Lower bounds from smaller clusters, for charges (+2, −2, +2, −1) of masses (2, 1.5, 1, 1) in a plane

Four point charges move in a continuous plane, with H = Σ pᵢ²/2mᵢ + Σᵢ<ⱼ qᵢqⱼ/rᵢⱼ and ħ = 1. Particles 1 to 4 have charges +2, −2, +2, −1 and masses 2, 1.5, 1, 1. E is the bottom of the spectrum, at zero total momentum. Labels such as 12 name groups of particles. Bound E by splitting H.

Bounds are rounded outwards (lower ones down, upper ones up), with each ν in the sums over pairs rounded down. Gaps, and percentages of them, come from the printed numbers.

If H is split into pieces, E is at least the sum of their ground energies. An attraction −g/r with kinetic energy νk²/2, where the momentum k is conjugate to the separation, has the ground energy −2g²/ν. An isolated pair has ν = 1/mᵢ + 1/mⱼ:
attracting pairs | g | ν | energy alone
12 | 4 | 7/6 | −192/7
14 | 2 | 1.5 | −16/3
23 | 4 | 5/3 | −19.2
34 | 2 | 2 | −4

Drop the repulsions (13, 24) and divide each particle's kinetic energy equally among its attractions. Rounded down, the pairs get ν₁₂ = 7/12; ν₁₄ = 0.75; ν₂₃ = 5/6; ν₃₄ = 1, so E ≥ −2[16/(7/12) + 4/0.75 + 16/(5/6) + 4/1] ≥ −111.93. Better, particle 1 gives 0.98 to 12 and 0.02 to 14; 2 gives 0.85 to 12 and 0.15 to 23; 3 gives 0.95 to 23 and 0.05 to 34; 4 gives 0.52 to 14 and 0.48 to 34. Then ν₁₂ = 1.056; ν₁₄ = ν₃₄ = 0.53; ν₂₃ = 1.05, and E ≥ −2[16/1.056 + 2 × 4/0.53 + 16/1.05] ≥ −90.97.

At zero total momentum p₁ can be eliminated, and any combination Σcₙpₙ with cⱼ − cᵢ = 1 (and c₁ = 0) is conjugate to the separation of i and j. A semidefinite program picks
k₁₂ = p₂ + 0.63p₃ + 0.424p₄, ν₁₂ = 1.075
k₁₄ = 0.155p₂ + 0.269p₃ + p₄, ν₁₄ = 0.889
k₂₃ = −0.216p₂ + 0.784p₃ + 0.183p₄, ν₂₃ = 1.408
k₃₄ = −0.064p₂ − 0.382p₃ + 0.618p₄, ν₃₄ = 0.967
To three decimals, Σνk² is 1.166p₂² + 1.498p₃² + 1.499p₄² + 0.999p₂·p₃ + 0.999p₂·p₄ + p₃·p₄, and twice the kinetic energy is 1.167p₂² + 1.5p₃² + 1.5p₄² + p₂·p₃ + p₂·p₄ + p₃·p₄. Unrounded, the latter minus the former is positive semidefinite. So E ≥ −2[16/1.075 + 4/0.889 + 16/1.408 + 4/0.967] ≥ −69.77.

A triple can also keep part of a repulsion. Each takes a positive part of the kinetic form, which fixes its three ν (rounded here, with their shares of the isolated values; the rest of each is spent in triples that lack that pair). Its energy is at least inf (hφ)/φ for its Hamiltonian h and any φ > 0 (Barta). Here log φ is a polynomial of 255 terms in compactified distances, and Bernstein expansions verify the infimum. With optimized shares:
124: potential −0.96/r₁₂ − 1.68/r₁₄ + 1.48/r₂₄, with ν₁₂ = 0.2869 (25%), ν₁₄ = 0.8046 (54%), ν₂₄ = 0.3366 (20%). Its pair 14 alone would have −7.016, and the triple is above −7.395.
123: potential −3.04/r₁₂ − 3.6/r₂₃ + 3.76/r₁₃, with ν₁₂ = 0.8762 (75%), ν₂₃ = 1.3201 (79%), ν₁₃ = 0.7745 (52%). Its pair 12 alone would have −21.09, and the triple is above −22.172.
234: potential −0.4/r₂₃ − 1.3/r₃₄ + 0.52/r₂₄, with ν₂₃ = 0.2847 (17%), ν₃₄ = 0.9820 (49%), ν₂₄ = 0.2412 (14%). Its pair 34 alone would have −3.442, and the triple is above −3.521.
134: potential −0.32/r₁₄ − 0.7/r₃₄ + 0.24/r₁₃, with ν₁₄ = 0.3491 (23%), ν₃₄ = 0.5776 (29%), ν₁₃ = 0.0507 (3.4%). Its pair 34 alone would have −1.697, and the triple is above −2.197, by a smaller φ of 71 terms.
So E ≥ −7.395 − 22.172 − 3.521 − 2.197 ≥ −35.29.

From above, 200 correlated Gaussians give E ≤ −32.34, in ball arithmetic. Relative to that energy:
pieces | E ≥ | gap | seconds
pairs, equal shares | −111.93 | 246% | –
pairs, tuned shares | −90.97 | 181% | –
pairs, mixed momenta | −69.77 | 116% | 0.04
triples | −35.29 | 9.1% | 370
Thus −35.29 ≤ E ≤ −32.34, from the row for triples. Triples close 92% of the gap that pairs leave.

The rest is uncertified. The triples' own trial energies add up to −34.60, so up to about 23% of their gap comes from bounding them, and the rest from the splitting. With the repulsions dropped, the best triples would give about −67.7. In the Gaussian state the repulsion is 12.1 (13) and 5.68 (24), or 48% of the pairs' gap of 37.43. Each triple's mean in that state exceeds its bound. The last column is the loss, relative to |E|, of the best splitting without that triple and its copies.
triple | mean | excess, over all copies | loss without it
124 | −6.436 | 0.959 | 8.5%
123 | −21.284 | 0.888 | 53%
234 | −2.906 | 0.615 | 1.5%
134 | −1.722 | 0.475 | under 0.5%

The relaxations' optimal ⟨1/r⟩, beside the Gaussian state's:
pairs | coupling | pairs' optimum | triples' optimum | Gaussians
12 | −4 | 14.9 | 12 | 12.5
13 | +4 | dropped | 3.0 | 3.03
14 | −2 | 9.00 | 4.5 | 3.28
23 | −4 | 11.4 | 5.5 | 4.53
24 | +2 | dropped | 2.8 | 2.84
34 | −2 | 8.27 | 4.7 | 3.99